Raising a lower bound with cutting planes, one fixed square at a time: 4 electrons in 4 orbitals of propiolic acid with its C2–C3 bond stretched to 3.65 Å

Propiolic acid (C₃H₂O₂, SMILES C#CC(=O)O, with its heavy atoms numbered from the left), with its C2–C3 bond stretched from 1.44 to 3.65 Å. Bond lengths in Å: C1–C2, C3–O4 1.20. We keep 4 electrons in 4 localized RHF/6-31G orbitals, and freeze the other 32. Filled in the mean field: 1 = σ(C2–C3), 2 = π(C1–C2). Empty: 3 = π*(C1–C2), 4 = σ*(C2–C3–O4).

Let a_p and b_p remove an up and a down electron from orbital p, and E_pq = a_p†a_q + b_p†b_q. Then H = Σ h_pq E_pq + ½ Σ (pq|rs) (E_pq E_rs − δ_qr E_ps) is defined by these rounded integrals, with h_pq = h_qp and (pq|rs) = (qp|rs) = (rs|pq). Any others are set to zero. That can drop small repulsion integrals, apart from their mean field, which we add to h. With that and the rounding, this H is only a model of the active space. Energies are in millihartree.
h11 = −1390, h22 = −1416, h33 = −1099, h44 = −1081, h12 = 5, h14 = −278, h23 = 153, h24 = −9
(11|11) = 417, (11|22) = 297, (11|33) = 327, (11|44) = 365, (22|22) = 475, (22|33) = 484, (22|44) = 223, (33|33) = 516, (33|44) = 241, (44|44) = 411
(12|12) = 20, (13|13) = 32, (14|14) = 169, (23|23) = 140, (24|24) = 8, (34|34) = 15
(11|14) = 61, (11|23) = −91, (11|34) = −2, (22|12) = −4, (22|14) = 114, (22|23) = 5, (22|24) = 5, (33|12) = −4, (33|14) = 133, (33|23) = −7, (33|24) = 5, (44|12) = 3, (44|14) = −48, (44|23) = −56, (44|24) = −3, (44|34) = −2
(12|13) = −24, (12|14) = −4, (12|24) = 12, (12|34) = −16, (13|23) = −2, (13|24) = −14, (13|34) = 21, (14|23) = −49, (14|24) = 4, (23|34) = 2, (24|34) = −9

E₀ is the lowest energy of this finite-basis H for 4 electrons with total spin 0. ⟨H⟩ is linear in the moments γ_pq = ⟨E_pq⟩ and Γ(pq|rs) = ⟨E_pq E_rs⟩ − δ_qr γ_ps, the spin-free one- and two-electron reduced density matrices (RDMs). As H is real, we can take the state to be real, with γ_pq = γ_qp and Γ(pq|rs) = Γ(rs|pq) = Γ(qp|sr). Minimizing ⟨H⟩ over all values of the moments that meet a chosen set of necessary conditions is a semidefinite program, and gives a lower bound (the variational 2-RDM method, or bootstrap).

Our operators are the excitations E_pq, the triplet excitations M_pq = √6 b_p†a_q, the singlet pairs S_pq = b_q a_p + b_p a_q, the triplet pairs T_pq = √6 a_q a_p, the hole pairs S† and T†, and c_p = √2 a_p and c†. The square roots only clear fractions. Averaging a state over all directions of its spin leaves γ and Γ unchanged, so we always do so, for trial states too. Then γ and Γ determine the averages of our operators' products, through ⟨a_p†a_q⟩ = γ_pq/2, ⟨a_p†b_r†b_s a_q⟩ = [2Γ(pq|rs) + Γ(ps|rq)]/6 and ⟨a_p†a_r†a_s a_q⟩ = [Γ(pq|rs) − Γ(ps|rq)]/6, and the same with a and b exchanged.

The N-representability conditions that we impose are:
- Sum rules, two for the number of electrons and one for the total spin: Σ γ_pp = 4, Σ_r Γ(pq|rr) = 3γ_pq and Σ_r Γ(pr|rq) = 0.
- The square O†O has ⟨O†O⟩ ≥ 0 for every real combination O of the operators in a chosen basis, so that their moment matrix ⟨A†B⟩ is positive semidefinite. It has a block for each type of operator, and the constant 1 counts as type E. Complete blocks give the P (S, T), Q (S†, T†) and G (E, M) conditions.

For a cubic operator O, the three-body terms cancel in the anticommutator {O†, O} = O†O + OO†, which we take as its square. So ⟨{O†, O}⟩ ≥ 0 is one more condition on the same moments (Erdahl). Cubic operators in the basis get blocks of their own, with entries ⟨{A†, B}⟩. The blocks Ec and Ma hold the products E_pq c_r (spin 1/2) and M_pq a_r (spin 3/2), and if complete they give the T2 condition. Sc and Ta hold S_pq c_r (spin 1/2) and T_pq a_r (spin 3/2), and give T1. Not all are independent, as S_pq c_r + S_qr c_p + S_rp c_q = 0.

This H is small enough to diagonalize, so we do that first. To make a trial state, we take the main kets of the exact lowest state, and optimize and round their amplitudes. This trial state, which we don't normalize, gives an upper bound. In its kets, pq creates the singlet pair a_p†b_q† + a_q†b_p†, and pp creates a_p†b_p†.
ψ = 200|11 22⟩ − 95|22 44⟩ − 35|11 33⟩ − 29|14 22⟩ + 18|33 44⟩ − 16|12 34⟩ − 6|11 23⟩ + 6|14 33⟩ + 5|23 44⟩ − 3|22 33⟩ + 2|12 44⟩ − 2|14 23⟩
Its energy is U ≈ −3685.346, and its correlation energy, counted from its first ket, is 113. The orbitals hold 1.60, 1.92, 0.08 and 0.40 electrons. By the gap we mean U minus the lower bound, and by a gain or loss a rise or fall of the lower bound. We also use E₀ to judge our progress and decide when to stop.

We start with every linear and quadratic operator in the basis. The bound is then −3690.39.

Instead of enlarging the basis, we now add cutting planes: single conditions ⟨{O†, O}⟩ ≥ 0, in which O has up to 5 terms with fixed coefficients. The most violated cut on a few operators is the lowest eigenvector of their moment matrix at the minimizer. We also try 1 − θ times that matrix plus θ times the trial state's, which favours an O that nearly annihilates ψ. The eigenvectors are scaled and rounded to integers.

If the square averages to −v at the minimizer and to s in ψ, then moving the minimizer a fraction v/(v + s) of the way to ψ satisfies the cut. So its gain has the ceiling gap × v/(v + s). At each step we search the cubic operators for small sets that give a violated cut, and shortlist up to ten by cheap estimates that use ψ. We make their cuts for θ = 0, 0.5, 0.8 and 0.95, and discard any that the minimizer satisfies. We try the rest by solving again, and keep the best. Those that we show or work through are picked afterwards: the winner, and a random sample that favours cuts from the same set. Choices are made before rounding, and ties or very near ties are broken arbitrarily. Gains, losses and computed bounds follow from the rounded gaps, so a very small gain or loss shows as zero. Moments, matrix entries, weights and other diagnostics are each rounded from unrounded values, so they can disagree in the last digits, or show as zero when small. Numbers are computed in floating point unless they are called proved. Proved bounds are rounded outwards, and the windows between them come from the printed numbers, as do percentages. By the minimizer we mean the optimal moments, taken near their analytic centre if they aren't unique.

The dual solution is a certificate: it writes ⟨H⟩ as the bound plus nonnegative terms, such as weighted squares. A term's slack is its value in ψ, so the slacks add up to the gap and show where the bound, or ψ, falls short. In a tight certificate, an operator's square can therefore have a large weight only if the operator nearly annihilates ψ. A certificate's split into squares isn't unique, so squares that we quote in different places can come from different splits.

Step 1. The gap is 5.04. We try 17 cuts, and show 7.
The minimizer has Γ(33|33) = 0.079 (0.061 in ψ) and Γ(12|34) = 0.155 (0.138 in ψ; coefficient −32 in ⟨H⟩, counting every term with this moment). For A = M32a3, B = M11a2, C = M41a3 and D = M42a4,
⟨{A†, A}⟩ = 3γ33 − Γ(22|33) − 2Γ(23|32) − 3Γ(33|33) = 0.019
⟨{A†, B}⟩ = Γ(11|33) + 2Γ(13|31) = −0.017, ⟨{B†, B}⟩ = 3γ11 − 3Γ(11|11) − Γ(11|22) − 2Γ(12|21) = 0.07
⟨{A†, C}⟩ = −2Γ(12|34) − Γ(14|32) = −0.26, ⟨{B†, C}⟩ = −Γ(12|34) − 2Γ(14|32) = −0.06, ⟨{C†, C}⟩ = 3γ44 + Γ(11|33) − 2Γ(11|44) − Γ(13|31) − Γ(14|41) − 2Γ(33|44) − Γ(34|43) = 1.14
⟨{A†, D}⟩ = −Γ(33|44) − 2Γ(34|43) = −0.036, ⟨{B†, D}⟩ = Γ(11|44) + 2Γ(14|41) = 0.09, ⟨{C†, D}⟩ = Γ(12|34) − Γ(14|32) = 0.20, ⟨{D†, D}⟩ = 3γ44 − Γ(22|44) − 2Γ(24|42) − 3Γ(44|44) = 0.13
In ψ, these entries are 0.0576; 0.0072, 0.099; −0.234, −0.052, 1.16; −0.0504, 0.0923, 0.182, 0.143.
θ | O | ⟨{O†, O}⟩ | in ψ | ceiling | gain
0 | 3A + 2B + C − D | −0.83 | 0.26 | 3.8 | 1.61
0.5 | 6A + 3B − 3D + 2C | −3.3 | 0.88 | 4.0 | 1.67
0.8 | 7A + 4B − 3D + 2C | −4.5 | 1.1 | 4.1 | 1.75
0.5 | 8 E31c3 + 4 E33c1 + 3 E34c3 − E21c3 − E32c4 | −2.3 | 1.2 | 3.3 | 1.29
0.8 | 5 M32a3 + M41a3 | −1.0 | 0.26 | 4.0 | 1.57
0 | 3 S13c4 − 3 S34c1 + S44c2 | −1.1 | 0.29 | 4.0 | 1.67
0.5 | 14 S44c1 − S33c1 | −7.4 | 0.85 | 4.5 | 0.31
We keep the square of 7 M32a3 + 4 M11a2 − 3 M42a4 + 2 M41a3. To see why M32a3 and M41a3 go together, note that (M32a3)†|12 34⟩ = −(M41a3)†|22 44⟩. These kets have amplitudes −16 and −95 in ψ, so they cancel in the adjoint of M32a3 + 0.17 M41a3. Its square averages to 0.012 in ψ, against 0.058 for M32a3 alone.

Step 2. The gap is 3.29. We try 18 cuts, and show 5.
Terms with most slack, taking at most one from each block: the square of E44 + 0.85 E11 + 0.78 E43 − 1.89 + … with weight 24 has 0.7; the square of M32a3 + 0.57 M11a2 − 0.43 M42a4 + 0.29 M41a3 with weight 26 has 0.6; the square of S12† − 0.19 S34† − 0.13 S13† + 0.06 S23† + … with weight 24 has 0.29.
The minimizer has Γ(33|44) = 0.079 (0.046 in ψ) and Γ(33|33) = 0.066 (0.061 in ψ). For A = M33a4 and B = M41a4,
⟨{A†, A}⟩ = 3γ33 − 3Γ(33|33) − Γ(33|44) − 2Γ(34|43) = −0.014
⟨{A†, B}⟩ = −2Γ(13|34) − Γ(14|33) = 0.031, ⟨{B†, B}⟩ = 3γ44 − Γ(11|44) − 2Γ(14|41) − 3Γ(44|44) = 0.11
In ψ, these entries are 0.0078; 0.0198, 0.058.
θ | O | ⟨{O†, O}⟩ | in ψ | ceiling | gain
0 | 3A − B | −0.20 | 0.009 | 3.1 | 0.27
0.5 | 14 M11a4 + 2 M21a3 + M31a2 | −6.0 | 1.0 | 2.82 | 0.49
0.8 | 3 M33a4 + M31a3 | −0.24 | 0.002 | 3.3 | 0.37
0.8 | 2 S13c2 − 2 S23c1 + S11c4 + S34c2 | −0.39 | 0.003 | 3.3 | 0.31
0.5 | 3 S44c1 + S24c3 | −0.38 | 0.020 | 3.1 | 0.15
We keep the square of 14 M11a4 + 2 M21a3 + M31a2. Note that M11a4|12 34⟩ = M31a2|11 22⟩. These kets have amplitudes −16 and 200 in ψ, so they cancel in M11a4 + 0.08 M31a2. Its square averages to 0.025 in ψ, against 0.058 for M11a4 alone.

Step 3. The gap is 2.801. We try 26 cuts, and show 8.
The minimizer has γ14 = −0.105 (−0.118 in ψ; coefficient −556 in ⟨H⟩) and Γ(12|24) = 0.102 (0.124 in ψ; coefficient 24 in ⟨H⟩). For A = M12a3, B = M42a3 and C = M11a4,
⟨{A†, A}⟩ = 3γ11 − 2Γ(11|22) − 2Γ(11|33) − Γ(12|21) − Γ(13|31) + Γ(22|33) − Γ(23|32) = 0.0338
⟨{A†, B}⟩ = 3γ14 − Γ(12|24) − Γ(13|34) − 2Γ(14|22) − 2Γ(14|33) = 0.0333, ⟨{B†, B}⟩ = 3γ44 + Γ(22|33) − 2Γ(22|44) − Γ(23|32) − Γ(24|42) − 2Γ(33|44) − Γ(34|43) = 0.013
⟨{A†, C}⟩ = Γ(12|43) − Γ(13|42) = 0.040, ⟨{B†, C}⟩ = 0, ⟨{C†, C}⟩ = 3γ11 − 3Γ(11|11) − Γ(11|44) − 2Γ(14|41) = 0.07
In ψ, these entries are 0.001; 0, 0.00146; 0.0054, 0, 0.058.
θ | O | ⟨{O†, O}⟩ | in ψ | ceiling | gain
0 | 2A − 2B − C | −0.17 | 0.046 | 2.20 | 0.158
0.5 | 3A − 3B − C | −0.35 | 0.048 | 2.46 | 0.216
0.8 | 4A − 4B − C | −0.57 | 0.054 | 2.56 | 0.255
0.95 | 6A − 6B − C | −1.1 | 0.08 | 2.61 | 0.299
0 | 7 M31a3 − 6 M11a4 − 6 M41a4 − 2 M32a4 − M23a4 | −4.7 | 0.75 | 2.42 | 0.309
0 | 3 S44c1 + 2 S11c4 + 2 S13c2 − S23c1 | −0.63 | 0.054 | 2.58 | 0.166
0.95 | 3 S11c4 + 3 S44c1 + S13c2 | −0.48 | 0.025 | 2.66 | 0.259
0 | 12 S34c2 + 5 S13c2 − 4 S12c3 − 2 S33c1 + S22c1 | −5.8 | 1.6 | 2.20 | 0.316
We keep the square of 12 S34c2 + 5 S13c2 − 4 S12c3 − 2 S33c1 + S22c1. Note that S34c2|12 34⟩ = S22c1|11 22⟩ and S34c2|14 23⟩ = −0.5 S22c1|11 22⟩. In ψ, |12 34⟩, |14 23⟩ and |11 22⟩ have amplitudes −16, −2 and 200, so they cancel in S34c2 + 0.075 S22c1. Its square averages to 0.033 in ψ, against 0.070 for S34c2 alone.

Step 4. The gap is 2.485. We try 25 cuts, and show 8.
The minimizer has Γ(22|22) = 1.82 (1.90 in ψ). For A = S22c3 and B = S12c4,
⟨{A†, A}⟩ = 8 − 8γ22 − 4γ33 + 4Γ(22|22) + 4Γ(22|33) = −0.0333
⟨{A†, B}⟩ = 2Γ(12|43) = 0.062, ⟨{B†, B}⟩ = 4 − 2γ11 − 2γ22 − 2γ44 + 2Γ(11|22) + Γ(11|44) + 2Γ(12|21) + Γ(22|44) = 0.18
In ψ, these entries are 0.00135; 0.0067, 0.101.
θ | O | ⟨{O†, O}⟩ | in ψ | ceiling | gain
0 | 3A − B | −0.49 | 0.073 | 2.16 | 0.253
0.5 | 4A − B | −0.85 | 0.069 | 2.30 | 0.337
0.8 | 5A − B | −1.3 | 0.07 | 2.36 | 0.388
0.95 | 8A − B | −2.9 | 0.08 | 2.42 | 0.423
0.95 | 14 M21a4 + M11a3 | −5.8 | 0.21 | 2.40 | 0.400
0.95 | 7 M21a4 − M22a3 | −1.8 | 0.03 | 2.44 | 0.382
0 | 2 S44c1 + S11c4 + S13c2 | −0.26 | 0.023 | 2.28 | 0.344
0.95 | 7 S22c3 + S24c1 | −2.1 | 0.07 | 2.40 | 0.362
We keep the square of 8 S22c3 − S12c4. Since S22c3 takes an electron from the nearly empty π*(C1–C2), and its adjoint puts an electron into the nearly full π(C1–C2), both nearly annihilate ψ, and its square averages to only 0.0013 there.

Step 5. The gap is 2.062. We try 31 cuts, and show 7.
Slack in each block or other part of the certificate, leaving out any that rounds to zero: E 0.83, M 0.28, S 0.24, S† 0.09, cuts 0.62.
The minimizer has Γ(24|34) = 0.005 (0.001 in ψ; coefficient −18 in ⟨H⟩) and γ33 = 0.075 (0.080 in ψ). For A = M33a4 and B = M42a3,
⟨{A†, A}⟩ = 3γ33 − 3Γ(33|33) − Γ(33|44) − 2Γ(34|43) = −0.001
⟨{A†, B}⟩ = 3Γ(24|34) = 0.01615, ⟨{B†, B}⟩ = 3γ44 + Γ(22|33) − 2Γ(22|44) − Γ(23|32) − Γ(24|42) − 2Γ(33|44) − Γ(34|43) = 0.0005
In ψ, these entries are 0.00776; 0.001686, 0.00146.
θ | O | ⟨{O†, O}⟩ | in ψ | ceiling | gain
0 | A − B | −0.033 | 0.0058 | 1.75 | 0.039
0.8 | 2B − A | −0.064 | 0.0069 | 1.86 | 0.037
0.95 | 3B − A | −0.093 | 0.011 | 1.84 | 0.035
0.95 | 34 M42a3 − 30 M12a3 + 8 M22a4 − M21a3 − M31a2 | −32 | 1.5 | 1.97 | 0.121
0.8 | 15 M42a3 − 7 M12a3 + 4 M22a4 − M21a3 | −5.5 | 0.83 | 1.79 | 0.061
0.95 | 13 M42a3 − 11 M33a4 + 6 M41a4 + M32a4 | −6.9 | 0.14 | 2.02 | 0.053
0.95 | 28 S44c1 − S33c1 | −7.4 | 0.80 | 1.86 | 0.050
We keep the square of 34 M42a3 − 30 M12a3 + 8 M22a4 − M21a3 − M31a2. Note that M12a3|22 33⟩ = M31a2|11 22⟩. These kets have amplitudes −3 and 200 in ψ, so they cancel in M12a3 + 0.015 M31a2. Its square averages to 0.000030 in ψ, against 0.0010 for M12a3 alone.

Step 6. The gap is 1.941. We try 24 cuts, and show 7.
The minimizer has Γ(11|11) = 1.568 (1.547 in ψ) and Γ(12|42) = 0.010 (−0.001 in ψ; coefficient 24 in ⟨H⟩). For A = M21a4, B = M11a2, C = M11a3 and D = M41a3,
⟨{A†, A}⟩ = 3γ22 − 2Γ(11|22) + Γ(11|44) − Γ(12|21) − Γ(14|41) − 2Γ(22|44) − Γ(24|42) = −0.0016
⟨{A†, B}⟩ = −3Γ(12|42) = −0.0295, ⟨{B†, B}⟩ = 3γ11 − 3Γ(11|11) − Γ(11|22) − 2Γ(12|21) = 0.084
⟨{A†, C}⟩ = −2Γ(12|43) − Γ(13|42) = −0.0001, ⟨{B†, C}⟩ = −Γ(11|23) − 2Γ(12|31) = −0.051, ⟨{C†, C}⟩ = 3γ11 − 3Γ(11|11) − Γ(11|33) − 2Γ(13|31) = 0.126
⟨{A†, D}⟩ = −3Γ(24|34) = 0.0056, ⟨{B†, D}⟩ = −Γ(12|34) − 2Γ(14|32) = −0.003, ⟨{C†, D}⟩ = 3γ14 − 3Γ(11|14) − Γ(13|34) − 2Γ(14|33) = 0.341, ⟨{D†, D}⟩ = 3γ44 + Γ(11|33) − 2Γ(11|44) − Γ(13|31) − Γ(14|41) − 2Γ(33|44) − Γ(34|43) = 1.18
In ψ, these entries are 0.0010; 0.002, 0.0995; −0.0047, −0.0629, 0.1431; −0.0017, −0.052, 0.3506, 1.16.
θ | O | ⟨{O†, O}⟩ | in ψ | ceiling | gain
0 | 5A + 3B + 3C − D | −0.86 | 0.38 | 1.35 | 0.057
0.5 | 7A + 4C + 3B − D | −1.4 | 0.24 | 1.66 | 0.083
0.8 | 16A + 7C + 4B − 2D | −4.7 | 0.30 | 1.82 | 0.101
0.95 | 23A + 7C + 3B − 2D | −5.5 | 0.16 | 1.89 | 0.106
0.95 | 40 M21a4 + 11 M11a3 − 3 M41a3 + M41a2 | −22 | 0.8 | 1.87 | 0.085
0 | 7 S23c1 + 7 S44c1 + 4 S11c4 + S22c4 − S33c1 | −2.7 | 1.1 | 1.38 | 0.064
0.95 | 40 S44c1 − S33c1 | −2.9 | 1.4 | 1.31 | 0.002
We keep the square of 23 M21a4 + 7 M11a3 + 3 M11a2 − 2 M41a3. Note that (M11a3)†|14 22⟩ = (M41a3)†|22 44⟩. These kets have amplitudes −29 and −95 in ψ, so they cancel in the adjoint of M11a3 − 0.31 M41a3. Its square averages to 0.037 in ψ, against 0.14 for M11a3 alone.

Step 7. The gap is 1.835. We try 25 cuts, and show 8.
The minimizer has Γ(24|34) = −0.0019 (0.0006 in ψ; coefficient −18 in ⟨H⟩) and Γ(24|44) = 0.009 (0.002 in ψ; coefficient −6 in ⟨H⟩). For A = M33a4, B = M42a3, C = M43a4 and D = M32a4,
⟨{A†, A}⟩ = 3γ33 − 3Γ(33|33) − Γ(33|44) − 2Γ(34|43) = −0.002
⟨{A†, B}⟩ = 3Γ(24|34) = −0.0057, ⟨{B†, B}⟩ = 3γ44 + Γ(22|33) − 2Γ(22|44) − Γ(23|32) − Γ(24|42) − 2Γ(33|44) − Γ(34|43) = 0.0036
⟨{A†, C}⟩ = 3γ34 − 3Γ(33|34) − 3Γ(34|44) = 0.010, ⟨{B†, C}⟩ = Γ(23|34) − Γ(24|33) + 3Γ(24|44) = 0.030, ⟨{C†, C}⟩ = 3γ44 − Γ(33|44) − 2Γ(34|43) − 3Γ(44|44) = 0.11
⟨{A†, D}⟩ = −3Γ(23|33) + Γ(23|44) − Γ(24|43) = −0.075, ⟨{B†, D}⟩ = −3Γ(34|34) = −0.073, ⟨{C†, D}⟩ = −3Γ(23|43) = 0.00, ⟨{D†, D}⟩ = 3γ33 − 2Γ(22|33) + Γ(22|44) − Γ(23|32) − Γ(24|42) − 2Γ(33|44) − Γ(34|43) = 1.26
In ψ, these entries are 0.00776; 0.001686, 0.00146; 0, 0.00652, 0.0995; −0.0691, −0.03204, 0.0013, 1.251.
θ | O | ⟨{O†, O}⟩ | in ψ | ceiling | gain
0 | 7A + 7B − 2C + D | −2.0 | 0.66 | 1.38 | 0.077
0.5 | 9B + 8A − 2C + D | −2.9 | 0.58 | 1.53 | 0.078
0.8 | 13B + 8A − 2C + D | −4.0 | 0.46 | 1.65 | 0.069
0.95 | 24B + 4A − 2C + D | −4.5 | 0.22 | 1.75 | 0.044
0 | 3 M33a4 + 3 M42a3 − M41a4 − M43a4 | −0.34 | 0.080 | 1.49 | 0.068
0.95 | 8 S23c1 − 7 S13c2 + 6 S44c1 − 5 S34c2 − S24c1 | −3.5 | 0.03 | 1.82 | 0.044
0.95 | 7 S23c1 − 6 S13c2 − 4 S34c2 + 4 S44c1 | −2.0 | 0.01 | 1.83 | 0.031
0.95 | 40 S44c1 + 9 S23c1 + 3 S14c2 − 2 S33c1 − S14c3 | −19 | 0.5 | 1.79 | 0.044
We keep the square of 9 M42a3 + 8 M33a4 − 2 M43a4 + M32a4. Since M42a3 takes an electron from the nearly empty π*(C1–C2), and its adjoint puts an electron into the nearly full π(C1–C2), both nearly annihilate ψ, and its square averages to only 0.0015 there.

Step 8. The gap is 1.757. We try 20 cuts, and show 8.
Terms with most slack: the square of E44 − 0.94 E14 + 0.74 E11 − 1.77 + … with weight 82 has 0.46; the square of S34c2 + 0.42 S13c2 − 0.33 S12c3 − 0.17 S33c1 + … with weight 21 has 0.24; the square of M11 + 0.75 M22 − 0.64 M14 + 0.34 M23 + … with weight 15 has 0.20.
The minimizer has Γ(11|11) = 1.564 (1.547 in ψ) and Γ(12|42) = −0.008 (−0.001 in ψ; coefficient 24 in ⟨H⟩). For A = M11a2, B = M21a4 and C = M41a2,
⟨{A†, A}⟩ = 3γ11 − 3Γ(11|11) − Γ(11|22) − 2Γ(12|21) = 0.0876
⟨{A†, B}⟩ = −3Γ(12|42) = 0.02417, ⟨{B†, B}⟩ = 3γ22 − 2Γ(11|22) + Γ(11|44) − Γ(12|21) − Γ(14|41) − 2Γ(22|44) − Γ(24|42) = 0.0050
⟨{A†, C}⟩ = 3γ14 − 3Γ(11|14) − Γ(12|24) − 2Γ(14|22) = 0.646, ⟨{B†, C}⟩ = −3Γ(24|24) = 0.1193, ⟨{C†, C}⟩ = 3γ44 + Γ(11|22) − 2Γ(11|44) − Γ(12|21) − Γ(14|41) − 2Γ(22|44) − Γ(24|42) = 4.513
In ψ, these entries are 0.09948; 0.00202, 0.0010; 0.6616, 0.0061, 4.539.
θ | O | ⟨{O†, O}⟩ | in ψ | ceiling | gain
0 | 8A − 5B − C | −0.83 | 0.24 | 1.36 | 0.036
0.5 | 7A − 5B − C | −0.61 | 0.10 | 1.51 | 0.038
0.8 | 7A − 7B − C | −0.69 | 0.088 | 1.56 | 0.031
0.95 | 11B − 7A + C | −0.73 | 0.10 | 1.55 | 0.019
0.8 | 7 M11a2 + 2 M12a4 | −0.28 | 0.25 | 0.93 | 0.027
0.5 | 7 M11a2 − 6 M21a4 − 3 M31a4 − M41a2 | −1.1 | 0.07 | 1.65 | 0.041
0.8 | 6 S22c3 + 5 S14c3 − 4 S13c4 − 2 S33c2 − S44c3 | −1.2 | 0.03 | 1.71 | 0.047
0.95 | 13 S22c3 + 11 S14c3 − 6 S13c4 − 2 S44c3 | −3.0 | 0.02 | 1.75 | 0.028
We keep the square of 6 S22c3 + 5 S14c3 − 4 S13c4 − 2 S33c2 − S44c3.

Step 9. The gap is 1.710. We try 26 cuts, and show 8.
The minimizer has Γ(24|43) = −0.001 (−0.012 in ψ; coefficient −18 in ⟨H⟩) and Γ(23|32) = −0.001 (−0.010 in ψ; coefficient 140 in ⟨H⟩). For A = M32a3, B = M43a4 and C = M41a3,
⟨{A†, A}⟩ = 3γ33 − Γ(22|33) − 2Γ(23|32) − 3Γ(33|33) = 0.025
⟨{A†, B}⟩ = Γ(23|44) + 2Γ(24|43) = −0.0432, ⟨{B†, B}⟩ = 3γ44 − Γ(33|44) − 2Γ(34|43) − 3Γ(44|44) = 0.1013
⟨{A†, C}⟩ = −2Γ(12|34) − Γ(14|32) = −0.181, ⟨{B†, C}⟩ = Γ(13|34) − Γ(14|33) + 3Γ(14|44) = 0.341, ⟨{C†, C}⟩ = 3γ44 + Γ(11|33) − 2Γ(11|44) − Γ(13|31) − Γ(14|41) − 2Γ(33|44) − Γ(34|43) = 1.179
In ψ, these entries are 0.0576; −0.06295, 0.0995; −0.2338, 0.3308, 1.159.
θ | O | ⟨{O†, O}⟩ | in ψ | ceiling | gain
0 | 3A − 2B + C | −0.12 | 0.10 | 0.93 | 0.028
0.5 | 9A − 9B + 4C | −1.5 | 0.82 | 1.11 | 0.023
0.8 | 5B − 3A − 2C | −0.22 | 0.11 | 1.14 | 0.013
0 | 14 M11a3 + 6 M21a4 − 4 M41a3 − 2 M12a4 + M21a3 | −2.5 | 2.0 | 0.95 | 0.020
0.5 | 21 M31a3 − 12 M11a4 − 3 M32a4 − M23a4 | −5.6 | 0.35 | 1.61 | 0.023
0.5 | 12 M31a3 − 9 M11a4 − 9 M41a4 − 3 M32a4 − M23a4 | −4.7 | 0.26 | 1.62 | 0.162
0.8 | 19 M43a4 + 11 M42a4 − 8 M41a3 + 4 M12a4 − 4 M32a3 | −4.6 | 0.24 | 1.63 | 0.016
0.5 | 8 S14c2 + 4 S34c1 − 3 S44c2 | −0.71 | 0.21 | 1.32 | 0.022
We keep the square of 12 M31a3 − 9 M11a4 − 9 M41a4 − 3 M32a4 − M23a4.

Step 10. The gap is 1.548. We try 18 cuts, and show 9.
The minimizer has Γ(12|21) = −1.494 (−1.515 in ψ; coefficient 20 in ⟨H⟩) and Γ(12|24) = 0.099 (0.124 in ψ; coefficient 24 in ⟨H⟩). For A = M11a2, B = M32a3, C = M12a4 and D = M41a3,
⟨{A†, A}⟩ = 3γ11 − 3Γ(11|11) − Γ(11|22) − 2Γ(12|21) = 0.0855
⟨{A†, B}⟩ = Γ(11|33) + 2Γ(13|31) = −0.002, ⟨{B†, B}⟩ = 3γ33 − Γ(22|33) − 2Γ(23|32) − 3Γ(33|33) = 0.062
⟨{A†, C}⟩ = 3Γ(11|14) + Γ(12|24) − Γ(14|22) = −0.331, ⟨{B†, C}⟩ = −2Γ(13|34) − Γ(14|33) = 0.009, ⟨{C†, C}⟩ = 3γ11 − 2Γ(11|22) − 2Γ(11|44) − Γ(12|21) − Γ(14|41) + Γ(22|44) − Γ(24|42) = 1.118
⟨{A†, D}⟩ = −Γ(12|34) − 2Γ(14|32) = −0.050, ⟨{B†, D}⟩ = −2Γ(12|34) − Γ(14|32) = −0.26, ⟨{C†, D}⟩ = 0, ⟨{D†, D}⟩ = 3γ44 + Γ(11|33) − 2Γ(11|44) − Γ(13|31) − Γ(14|41) − 2Γ(33|44) − Γ(34|43) = 1.12
In ψ, these entries are 0.0995; 0.0072, 0.0576; −0.3308, 0.0198, 1.159; −0.0522, −0.234, 0, 1.16.
θ | O | ⟨{O†, O}⟩ | in ψ | ceiling | gain
0 | 7A + 4B + 2C + D | −1.2 | 0.45 | 1.13 | 0.147
0.5 | 10A + 3C + 3B + D | −2.1 | 0.55 | 1.23 | 0.180
0.8 | 17A + 5C + B + D | −4.6 | 0.91 | 1.29 | 0.190
0.95 | 10A + 3C − 2B | −1.0 | 0.24 | 1.25 | 0.115
0 | 7 M11a2 + 2 M12a4 | −0.60 | 0.25 | 1.09 | 0.146
0.5 | 7 M11a2 + 2 M12a4 + 2 M31a4 | −0.83 | 0.29 | 1.15 | 0.079
0 | 4 M11a2 + 3 M32a3 + 2 M31a4 + M12a4 + M41a3 | −0.78 | 0.21 | 1.22 | 0.058
0.95 | 7 M11a2 − M41a2 | −0.29 | 0.15 | 1.02 | 0.076
0.5 | 6 S13c2 + 3 S23c4 + 3 S44c1 + S22c4 | −0.95 | 0.37 | 1.11 | 0.109
We keep the square of 17 M11a2 + 5 M12a4 + M32a3 + M41a3.

Step 11. The gap is 1.358. We try 23 cuts, and show 6.
The minimizer has Γ(34|43) = 0.010 (0.002 in ψ; coefficient 15 in ⟨H⟩) and Γ(33|33) = 0.0632 (0.0611 in ψ). For A = M33a4 and B = M31a3,
⟨{A†, A}⟩ = 3γ33 − 3Γ(33|33) − Γ(33|44) − 2Γ(34|43) = −0.0045
⟨{A†, B}⟩ = 2Γ(13|34) + Γ(14|33) = −0.024, ⟨{B†, B}⟩ = 3γ33 − Γ(11|33) − 2Γ(13|31) − 3Γ(33|33) = 0.065
In ψ, these entries are 0.00776; −0.0198, 0.051.
θ | O | ⟨{O†, O}⟩ | in ψ | ceiling | gain
0 | 3A + B | −0.12 | 0.002 | 1.34 | 0.031
0.95 | 5A + 2B | −0.33 | 0.002 | 1.35 | 0.027
0.8 | 33 M42a3 − 16 M12a3 + 6 M31a3 + M21a3 | −10 | 1.6 | 1.17 | 0.074
0.5 | 8 S44c1 + 5 S11c4 + 5 S23c4 − 3 S12c3 + S22c4 | −2.0 | 0.25 | 1.21 | 0.099
0 | 16 S44c1 + 6 S11c4 − 6 S34c2 − S22c1 | −4.4 | 2.3 | 0.89 | 0.047
0.8 | 4 S44c1 + 2 S11c4 + S23c4 | −0.17 | 0.024 | 1.19 | 0.079
We keep the square of 8 S44c1 + 5 S11c4 + 5 S23c4 − 3 S12c3 + S22c4.

Steps 12 to 15, showing only what we keep:
step | gap | θ | O | ⟨{O†, O}⟩ | in ψ | ceiling | gain
12 | 1.259 | 0.5 | 5 S13c4 − 5 S14c3 + 4 S22c3 − 2 S12c4 + S44c3 | −1.2 | 0.08 | 1.18 | 0.065
13 | 1.194 | 0.95 | 28 S14c2 − 28 S14c3 − 11 S44c2 + 6 S34c1 + 4 S44c3 | −13 | 0.2 | 1.18 | 0.070
14 | 1.124 | 0 | 13 M11a4 − 10 M33a4 + 8 M12a3 + 2 M21a3 + M31a2 | −5.6 | 0.17 | 1.09 | 0.047
15 | 1.077 | 0.5 | 29 S44c1 + 11 S11c4 + 4 S13c4 − S11c2 | −8.4 | 3.5 | 0.76 | 0.047

With 15 cuts, the bound is −3686.376 and the gap is 1.030. We stop here to keep the program small. These are the cuts' weights in the final certificate, and what each is now worth:
step | gain when added | weight now | loss if removed now
1 | 1.75 | 0 | 0.000
2 | 0.49 | 0.13 | 0.317
3 | 0.316 | 0 | 0.000
4 | 0.423 | 0 | 0.000
5 | 0.121 | 0.019 | 0.293
6 | 0.106 | 0 | 0.000
7 | 0.078 | 0.015 | 0.006
8 | 0.047 | 0.21 | 0.237
9 | 0.162 | 0.11 | 0.405
10 | 0.190 | 0.058 | 0.072
11 | 0.099 | 0.11 | 0.160
12 | 0.065 | 0.22 | 0.184
13 | 0.070 | 0.016 | 0.160
14 | 0.047 | 0.013 | 0.036
15 | 0.047 | 0.013 | 0.047
Putting the cuts' terms into the basis instead (38 more operators), so that the solver can choose the coefficients, leaves a gap of 0.318.

For comparison, we can always take the most violated cut that we find, with θ = 0. To offset the factors √6, we divide the violations in blocks Ma and Ta by 1.5 before comparing them. That gives these cuts and gaps: 10 S13c2 − 8 S12c3 + 2 S22c4 − S33c4 → 3.91; 3 S13c4 − 3 S34c1 + S24c1 + S44c2 → 2.784; 8 S22c3 + 3 S12c3 − 3 S12c4 − S22c4 → 2.715; 11 S34c2 + 10 S13c2 − 7 S23c4 − 2 S33c1 + S22c1 → 2.292; 8 S44c1 − 5 S23c1 + 3 S11c4 − S22c4 → 2.250; 9 S23c4 − 8 S12c3 + 6 S13c2 + 2 S22c4 − S33c4 → 1.958; 11 S44c1 − S33c1 → 1.855; 4 S22c3 − 2 S12c4 + 2 S13c4 − S33c2 → 1.766; 4 S13c2 − 3 S23c1 + 2 S34c2 + 2 S44c1 → 1.707; 6 S44c1 + 4 S23c1 + 2 S34c2 − S33c1 → 1.640. After as many cuts, the search above had 1.358.

Completing every cubic block would leave a gap of 0.101.

The sum-of-squares certificate for the conditions that we chose, rounded to rational numbers and verified in exact arithmetic, proves E₀ ≥ −3686.376.

With the trial state, we have proved −3686.376 ≤ E₀ ≤ −3685.345, a window of 1.031, or 0.91% of ψ's correlation energy. Our earlier diagonalization gave E₀ ≈ −3685.405, so the lower bound is off by 0.971 and the upper by 0.060.